Quantum Max Cut on a graph with 13 vertices and 19 edges

On 13 qubits, hᵢⱼ = (1 − SWAPᵢⱼ)/2 projects on a singlet. Bound the top eigenvalue λ of Σ hᵢⱼ over the 19 edges 1–2, 1–5, 2–3, 2–10, 3–4, 4–5, 5–6, 6–7, 6–8, 6–9, 6–13, 7–8, 8–9, 9–10, 10–11, 10–12, 10–13, 11–12, 12–13.

Bounds are rounded outwards (lower ones down, upper ones up). Percentages come from the printed bounds, and the share of λ that the matching achieves is rounded down.

Any state's score bounds λ from below. A maximum cut, {1,3,4,6,8,10,12} | {2,5,7,9,11,13}, misses 3–4, 6–8, 10–12, and scores 16/2 as a product state. Singlets on the matching 1–2, 3–4, 6–13, 7–8, 9–10, 11–12 leave 1/4 on the other edges, and score 6 + 13/4 = 9.25.

From above, a star of d edges has Σh ≤ (d+1)/2, so the positive parts of 2⟨h⟩ − 1 form a fractional matching. Its dual, yᵢ + yⱼ ≥ 1 with y = 1/2 on every vertex, gives λ ≤ (19 + 6.5)/2 = 12.75.

Squares of Hermitian operators are nonnegative, and expand by h² = h and {hᵢⱼ, hᵢₖ} = (hᵢⱼ + hᵢₖ − hⱼₖ)/2. Images are under (2 5)(3 4)(6 10)(7 11)(8 12)(9 13).
  (3 − 2(h₁,₂ + h₁,₅))² = 9 − 6(h₁,₂ + h₁,₅) − 2h₂,₅, weight 6
  (2 − (h₁,₂ + h₂,₃ + h₂,₁₀))² = 4 − 2(h₁,₂ + h₂,₃ + h₂,₁₀) − 0.5(h₁,₃ + h₁,₁₀ + h₃,₁₀), weight 30, 2 images
  (4 − 2h₂,₃ − 3h₃,₄)² = 16 − 9h₂,₃ − 12h₃,₄ − 3h₂,₄, weight 4, 2 images
  (3 − h₆,₈ − 2(h₇,₈ + h₈,₉))² = 9 − 3h₆,₈ − 5(h₇,₈ + h₈,₉) − (h₆,₇ + h₆,₉) − 2h₇,₉, weight 7, 2 images
  (2 − (h₆,₉ + h₈,₉ + h₉,₁₀))² = 4 − 2(h₆,₉ + h₈,₉ + h₉,₁₀) − 0.5(h₆,₈ + h₆,₁₀ + h₈,₁₀), weight 30, 2 images
  (9 − 4(h₂,₁₀ + h₉,₁₀) − 3(h₁₀,₁₁ + h₁₀,₁₃))² = 81 − 36(h₂,₁₀ + h₉,₁₀) − 28.5(h₁₀,₁₁ + h₁₀,₁₃) − 8h₂,₉ − 6(h₂,₁₁ + h₂,₁₃ + h₉,₁₁ + h₉,₁₃) − 4.5h₁₁,₁₃, weight 1, 2 images
  (3 − 2(h₆,₇ + h₆,₈ + h₇,₈))² = 9 − 6(h₆,₇ + h₆,₈ + h₇,₈), weight 10, 2 images
The weighted sum is ≥ 0, with constant 6×9 + 2×30×4 + 2×4×16 + 2×7×9 + 2×30×4 + 2×81 + 2×10×9 = 1130. Dropping non-edges, each coefficient of −h should reach 96:
  1–2, 1–5: 6×6 + 30×2 = 96
  2–3, 4–5: 30×2 + 4×9 = 96
  2–10, 5–6: 30×2 + 36 = 96
  3–4: 2×4×12 = 96
  6–7, 10–11: 7×1 + 28.5 + 10×6 = 95.5, short by 0.5 each
  6–8, 10–12: 7×3 + 30×0.5 + 10×6 = 96
  6–9, 10–13: 7×1 + 30×2 + 28.5 = 95.5, short by 0.5 each
  6–13, 9–10: 30×2 + 36 = 96
  7–8, 11–12: 7×5 + 10×6 = 95, short by 1 each
  8–9, 12–13: 7×5 + 30×2 = 95, short by 1 each
Since h ≤ 1, λ ≤ (1130 + 6)/96 < 11.8334.

Diagonalization certifies 10.8174 ≤ λ ≤ 10.8175. Measured from the lower end, the stars are 18% off and these squares 9.4%. At level k of a hierarchy, a semidefinite program finds the best sum of squares of degree-k polynomials in Paulis or swaps:
  Pauli level 1 (42 moments): λ ≤ 15.2007, 41% off
  swap level 1 (1137 moments, 0.8 s): λ ≤ 11.0612, 2.3% off
  Pauli level 2 (1137 moments, 2 s): λ ≤ 10.9202, 0.95% off

Uncertified ⟨h⟩ at swap level 1 (in brackets, the top eigenstate), for one edge of each symmetry class: 0.66 (0.70) on 1–2, 0.58 (0.35) on 2–3, 0.60 (0.60) on 2–10, 0.75 (0.96) on 3–4, 0.55 (0.54) on 6–7, 0.10 (0.08) on 6–8, 0.59 (0.61) on 6–9, 0.60 (0.58) on 6–13, 0.80 (0.83) on 7–8, 0.68 (0.64) on 8–9. The relaxation puts 24.125 on the 78 pairs within {1…13}, where a total spin ≥ 1/2 allows (13 − 1)(13 + 3)/8 = 24. That constraint alone gives 11.0564, closing 2% of the gap. Summed before rounding, the relaxation puts 3.229 on 1–2, 1–5, 2–3, 3–4, 4–5, whose top eigenvalue is ≈ 3.118. That constraint alone gives 10.9902, closing 29% of the gap.

By the printed squares alone, the matching achieves 9.25/11.8334 ≥ 78.1% of λ.